Spectral gap of a quantum graph with eight vertices and 13 wires

The wires are FG of length 1; BE, CD, DE of length 2; AB, AH, BC, CF, EG, GH of length 3; AF, AG, DH of length 4. The Hamiltonian is −d²/dx², with ψ continuous and outgoing slopes that add up to zero at each vertex, so λ₁ = 0. Bound the gap λ₂. Then enclose the next levels.

Bounds are rounded outwards (lower ones down, upper ones up). Percentages and ratios come from the printed bounds.

No single cut disconnects the graph, so rearrangement compares it with a ring of the same length 37: λ₂ ≥ 4π²/1369 ≥ 0.0288.

From above, take ψ linear on each wire, with A = −9, B = 7, C = 10, D = 10, E = 8, F = −4, G = −5, H = −7.

wire | ℓ | ∫ψ′² | ∫ψ | ∫ψ²
AB | 3 | 256/3 | −3 | 67
AF | 4 | 25/4 | −26 | 532/3
AG | 4 | 4 | −28 | 604/3
AH | 3 | 4/3 | −24 | 193
BC | 3 | 3 | 51/2 | 219
BE | 2 | 1/2 | 15 | 338/3
CD | 2 | 0 | 20 | 200
CF | 3 | 196/3 | 9 | 76
DE | 2 | 2 | 18 | 488/3
DH | 4 | 289/4 | 6 | 316/3
EG | 3 | 169/3 | 9/2 | 49
FG | 1 | 1 | −9/2 | 61/3
GH | 3 | 4/3 | −18 | 109
all | 37 | 896/3 | −11/2 | 5078/3

With its mean removed, λ₂ ≤ (896/3)/(5078/3 − (−11/2)²/37) = 132608/751181 ≤ 0.1766.

On all such functions, ∫ψ′² − 0.15∫ψ² has the diagonal (0.4667, 0.7667, 0.7667, 0.85, 0.9833, 1.183, 1.367, 0.4167) and the off-diagonals −1.025 for ℓ = 1, −0.55 for ℓ = 2, −0.4083 for ℓ = 3 and −0.35 for ℓ = 4. Of its pivots 0.467, 0.409, 0.359, 0.0083, −235, 1.27, 0.965, 0.425, one is negative, so these functions' gap exceeds 0.15. The rest of a general ψ vanishes at the vertices, adds its energy without a cross term, and costs at least π²/16. By Cauchy–Schwarz, 1/λ₂ ≤ 1/0.15 + 16/π², so λ₂ ≥ 0.1206. Dividing the wires into equal elements, the same two arguments give:

length | nodes | lower | upper | width/upper | time
1 | 32 | 0.1562 | 0.1588 | 1.6% | 2 ms
1/2 | 69 | 0.15655 | 0.15719 | 0.41% | 4 ms
1/4 | 143 | 0.15664 | 0.15680 | 0.10% | 10 ms
1/8 | 291 | 0.156662 | 0.156702 | 0.026% | 60 ms

On a wire of length ℓ, a solution of energy k² is fixed by its end values, which allows an exact count. The number of levels below k² is Σ⌊kℓ/π⌋ plus the number of negative Gaussian pivots of the vertex matrix with diagonal Σ cot kℓ and off-diagonals −1/sin kℓ.

Here every kℓ is below π, so only the pivots count.

k | pivots, A to H | count
0.39581 | 0.782, 0.307, −1.99, 2.95, 6.71, 2.63, 0.823, 0.00065 | 1
0.39582 | 0.782, 0.307, −2.00, 2.95, 6.71, 2.63, 0.822, −0.00073 | 2

The count alone gives 0.1566655 ≤ λ₂ ≤ 0.1566735, and its lower bound is 5.4 times the first one.

The same count encloses the next levels, here beside Friedlander's lower bound (nπ/74)² and the levels ((n − 1)π/37)² of an interval, which are no bound in general.

n | Friedlander | interval | lower | upper
3 | 0.0162 | 0.0288 | 0.2084 | 0.2085
4 | 0.0288 | 0.0649 | 0.2830 | 0.2831
5 | 0.0450 | 0.115 | 0.3350 | 0.3351
6 | 0.0648 | 0.180 | 0.4654 | 0.4655
7 | 0.0883 | 0.260 | 0.5316 | 0.5318
8 | 0.115 | 0.353 | 0.7541 | 0.7542
9 | 0.145 | 0.461 | 0.9479 | 0.9481
10 | 0.180 | 0.584 | 1.025 | 1.027
11 | 0.218 | 0.721 | 1.150 | 1.151
12 | 0.259 | 0.872 | 1.362 | 1.363